Bounds on the width of the lowest band of a planar rotor in the potential cos φ + 12 cos 4φ

A planar rotor has H = (n − g)² + V in units of its rotational constant, with V = cos φ + 12 cos 4φ and n = −i d/dφ on functions of period 2π. A flux of g quanta threads its ring. Bound the width of the lowest band, Δ, which is the ground energy at g = ½ minus that at g = 0.

Bounds, including derived ones, are rounded outwards (lower ones down, upper ones up). The relative width of Δ's interval comes from the printed numbers.

Gauging g away makes ψ periodic at g = 0 and antiperiodic at g = ½. Let E₀ be the lowest periodic level, and E₊ and E₋ the lowest even and odd antiperiodic ones, so that Δ = min(E₊, E₋) − E₀. In z = cos φ, V = 96z⁴ − 96z² + z + 12. Each of these states has the sign of a known function G, so μₜ = ∫zᵗ Gψ dφ are moments of a positive measure (Handy and Bessis). Write (H − E)Gh = GR, with primes for d/dz. Then ∫GRψ = 0 for h = zᵗ is their recursion, and their Hankel minors are nonnegative.
For E₀, with G = 1 and μ₀ = 1:
  R = (z² − 1)h″ + zh′ + (96z⁴ − 96z² + z + 12 − E)h
  96μₜ₊₄ − 96μₜ₊₂ + μₜ₊₁ + [(t² + 12) − E]μₜ − t(t − 1)μₜ₋₂ = 0
  μ₄ = (−12 + E − μ₁ + 96μ₂)/96
  μ₅ = (−13μ₁ + Eμ₁ − μ₂ + 96μ₃)/96
  μ₆ = (−10 + E − μ₁ + 80μ₂ + Eμ₂ − μ₃)/96
  μ₂μ₄ − μ₃² = (−12μ₂ + Eμ₂ − μ₁μ₂ + 96μ₂² − 96μ₃²)/96 ≥ 0
For E₊, with G = cos(φ/2) and μ₀ = 1:
  R = (z² − 1)h″ + (2z − 1)h′ + (96z⁴ − 96z² + z + 12.25 − E)h
  96μₜ₊₄ − 96μₜ₊₂ + μₜ₊₁ + [0.25(4t² + 4t + 49) − E]μₜ − tμₜ₋₁ − t(t − 1)μₜ₋₂ = 0
  μ₄ = (−49 + 4E − 4μ₁ + 384μ₂)/384
  μ₅ = (4 − 57μ₁ + 4Eμ₁ − 4μ₂ + 384μ₃)/384
  μ₆ = (−41 + 4E + 4μ₁ + 311μ₂ + 4Eμ₂ − 4μ₃)/384
  μ₂μ₄ − μ₃² = (−49μ₂ + 4Eμ₂ − 4μ₁μ₂ + 384μ₂² − 384μ₃²)/384 ≥ 0
For E₋, with G = sin(φ/2) and μ₀ = 1:
  R = (z² − 1)h″ + (2z + 1)h′ + (96z⁴ − 96z² + z + 12.25 − E)h
  96μₜ₊₄ − 96μₜ₊₂ + μₜ₊₁ + [0.25(4t² + 4t + 49) − E]μₜ + tμₜ₋₁ − t(t − 1)μₜ₋₂ = 0
  μ₄ = (−49 + 4E − 4μ₁ + 384μ₂)/384
  μ₅ = (−4 − 57μ₁ + 4Eμ₁ − 4μ₂ + 384μ₃)/384
  μ₆ = (−41 + 4E − 12μ₁ + 311μ₂ + 4Eμ₂ − 4μ₃)/384
  μ₂μ₄ − μ₃² = (−49μ₂ + 4Eμ₂ − 4μ₁μ₂ + 384μ₂² − 384μ₃²)/384 ≥ 0

An h with R > 0 contradicts this, and so excludes E. For G = sin(φ/2) and E = −4.7,
  h = z⁸ − z⁷ − 3z⁶ + z⁵ + 1.5z⁴ + 0.3z³ + 0.8z² + 0.025z + 0.12
  h′ = 8z⁷ − 7z⁶ − 18z⁵ + 5z⁴ + 6z³ + 0.9z² + 1.6z + 0.025
  h″ = 56z⁶ − 42z⁵ − 90z⁴ + 20z³ + 18z² + 1.8z + 1.6
  R = 96z¹² − 96z¹¹ − 384z¹⁰ + 193z⁹ + 519.95z⁸ − 135.15z⁷ − 306.05z⁶ + 46.05z⁵ + 85.445z⁴ − 6.915z³ − 10.235z² + 0.39375z + 0.459
R is positive for −1 < z < 1, with minimum 0.0047 at z ≈ −0.692. As h > 0 too, the local energy E + R/h exceeds E, and E₋ > −4.7 (Barta).
The table has the best bounds found as more moments are used, each with an exactly checked h. Diagonalization guides the search for E.

moments up to | E₀ | E₊ | E₋ | Δ | seconds
z⁴ | [−12.72, 13.06] | [−12.49, 13.36] | [−12.48, 13.31] | ≤ 26.1 | 0.1
z⁶ | [−12.37, 11.66] | [−11.20, 12.65] | [−12.31, 11.67] | ≤ 24.1 | 0.1
z⁸ | [−6.94, 0.47] | [−6.78, 0.96] | [−6.83, 0.51] | ≤ 7.45 | 0.1
z¹⁰ | [−6.74, −0.15] | [−6.03, 0.57] | [−6.69, 0.01] | ≤ 6.75 | 0.2
z¹² | [−4.65, −3.03] | [−4.59, −2.98] | [−4.57, −3.49] | ≤ 1.16 | 0.2
z¹⁶ | [−4.311, −4.244] | [−3.914, −3.80] | [−4.292, −4.261] | ≤ 0.05 | 0.2
z²⁰ | [−4.2809, −4.2787] | [−3.8690, −3.8657] | [−4.27697, −4.27620] | [0.00173, 0.00470] | 0.3
z²⁴ | [−4.279810, −4.279765] | [−3.867209, −3.867150] | [−4.276602, −4.276588] | [0.003163, 0.003222] | 0.5
z²⁸ | [−4.27978812, −4.27978751] | [−3.86718204, −3.86718131] | [−4.27659485, −4.27659469] | [0.00319266, 0.00319343] | 0.8

The last interval for Δ has a width of 2.4×10⁻⁴ times its midpoint. At g = ½ the ground state is odd about φ = 0 in this gauge, and the first excitation energy lies in [0.40941265, 0.40941354].

The same method gives Δ as the moment of inertia is scaled, with V and the unit of energy kept. The factor 3 was not tried, as diagonalization gives too small a Δ there.

factor | Δ
0.5 | [0.099460, 0.099556]
1 | [0.00319266, 0.00319343]
2 | [0.000006111147, 0.000006111228]